Magnetization steps of spins 1/2 and 1 on a tube of 4 stacked triangles

Sites 1, 2, 3, 10, 11, 12 have spin s = 1; sites 4…9 have spin s = 1/2. H = Σ J Sᵢ·Sⱼ over 21 bonds:
J = 2 on 1–2, 1–3, 1–4, 2–3, 2–5, 3–6, 4–5, 4–6, 5–6, 7–8, 7–9, 7–10, 8–9, 8–11, 9–12, 10–11, 10–12, 11–12
J = 1 on 4–7, 5–8, 6–9
Bound the lowest energy E(S) of each total spin. With M the total Sᶻ, which M are provably the ground state's in H − hM?

Bounds on E(S) are rounded outwards (lower ones down, upper ones up). Gaps, steps and percentages come from the printed numbers.

The polarized state has E(9) = 6×2 + 6×1 + 6×0.5 + 3×0.25 = 21.75. A magnon Σ uᵢS⁻ᵢ lowers this by ε if εuᵢ = Σⱼ J sⱼ(uᵢ − uⱼ). Here Σⱼ J sⱼ is 5 on {1,2,3,10,11,12} and 4.5 on {4…9}, which leads to ε(ε − 3)(ε − 5)²(ε − 8)²(ε² − 4ε + 1)(ε² − 12ε + 33)² = 0. The largest ε is 8 (2-fold). With each spin split into 2s spins 1/2, magnons are bosons whose hard cores and SᶻSᶻ repulsion (J > 0) only raise the energy, so E(9 − k) ≥ 21.75 − 8k, and ε is the saturation field. A mode with this ε has u = 1 on {1,5,7,11} and −1 on {2,4,8,10}, and 0 elsewhere.

For S = 2, split H − 2M into solvable pieces, whose minima add up to a lower bound. S(A) sums the spins on the sites A, and a ⊗ b → c gives the sizes of two spins and of their sum. M′ is a piece's own M:
  1.5 S₁·S₄ is least at 1 ⊗ 1/2 → 1/2: 1.5×(−1) = −1.5; likewise S₂·S₅, S₃·S₆, S₇·S₁₀, S₈·S₁₁ and S₉·S₁₂
  0.5 S₄·S(1,7) is least at 1/2 ⊗ 3/2 → 1: 0.5×(−1.25) = −0.625; likewise S₅·S(2,8), S₆·S(3,9), S₇·S(4,10), S₈·S(5,11) and S₉·S(6,12)
  S(1,2,3)² − 2M′ is least at spin 0: 0 − 2×0 = 0; likewise S(10,11,12)²
  S(4,5,6)² − 2M′ is least at spin 1/2: 0.75 − 2×(1/2) = −0.25; likewise S(7,8,9)²
Bonds in several pieces get their full J: 1.5 + 0.5 = 2 on 1–4; 2×0.5 = 1 on 4–7 (and bonds equivalent by symmetry). The pieces' fields total 2 on every site. Subtract the squares' s(s+1) terms, 16.5. The sum is −6×1.5 − 6×0.625 − 2×0.25 − 16.5 = −29.75, so at M = S, E(S) ≥ −29.75 + 2S.

A moment bound minimizes ⟨H⟩ requiring only ⟨O†O⟩ ≥ 0 for spin polynomials O of a given degree (at degree 3, scalars and vectors on connected sites), and that S² acts as S(S+1) in the moments used. From degree 2 it also uses two facts about a sector's lowest state: ⟨[H, Sᵢ·Sⱼ×Sₖ]⟩ = 0, and ⟨[O, [H, O]]⟩ ≥ 0 for O = Σ c Sᵢ·Sⱼ. At S = 2 the sizes are 10 (<0.1 s), 194 (0.3 s) and 839 (1 s) moments. Certified bounds on E(S), with the pieces retuned for each S:
S | multiplets | magnons ≥ | pieces ≥ | degree 1 ≥ | degree 2 ≥ | degree 3 ≥ | trial ≤
8 | 11 | 13.750 | 12.750 | −1.393 | 13.178 | 13.729 | 13.750
7 | 60 | 5.750 | 3.750 | −8.518 | 5.401 | 5.944 | 6.009
6 | 214 | −2.250 | −3.250 | −14.752 | −1.509 | −0.911 | −0.504
5 | 554 | −10.250 | −10.250 | −20.094 | −7.481 | −6.880 | −6.448
4 | 1092 | −18.250 | −17.250 | −24.545 | −12.514 | −11.946 | −11.357
3 | 1667 | −26.250 | −23.000 | −28.106 | −16.612 | −16.094 | −15.704
2 | 1945 | −34.250 | −25.750 | −30.777 | −19.767 | −19.297 | −18.700
1 | 1608 | −42.250 | −27.750 | −32.557 | −21.939 | −21.476 | −21.339
0 | 628 | −50.250 | −27.750 | −33.447 | −22.976 | −21.802 | −21.644

Relative to the spectrum's width, about 21.75 + 21.644 = 43.394, the worst gaps to the trial energies are 66% for magnons (at S = 0), 17% for pieces (at S = 3), 35% for degree 1 (at S = 8), 3.1% for degree 2 (at S = 0) and 1.4% for degree 3 (at S = 2).

M = S is lowest wherever its trial energy − hS is below the lower bound − hS′ of every other spin S′. That proves these steps below saturation:
  M = 0 between h = 0 and −21.476 + 21.644 = 0.168
  M = 1 between h = −21.339 + 21.802 = 0.463 and −19.297 + 21.339 = 2.042
  M = 3 between h = −15.704 + 19.297 = 3.593 and −11.946 + 15.704 = 3.758
  M = 5 between h = −6.448 + 11.946 = 5.498 and −0.911 + 6.448 = 5.537
  M = 6 between h = −0.504 + 6.88 = 6.376 and 5.944 + 0.504 = 6.448
  M = 7 between h = 6.009 + 0.911 = 6.92 and 13.75 − 6.009 = 7.741
  M = 8 between h = 13.75 − 5.944 = 7.806 and 21.75 − 13.75 = 8
The widest of these, at 1/9 of the full M, spans 20% of the saturation field. The table leaves M = 2 and 4 undecided.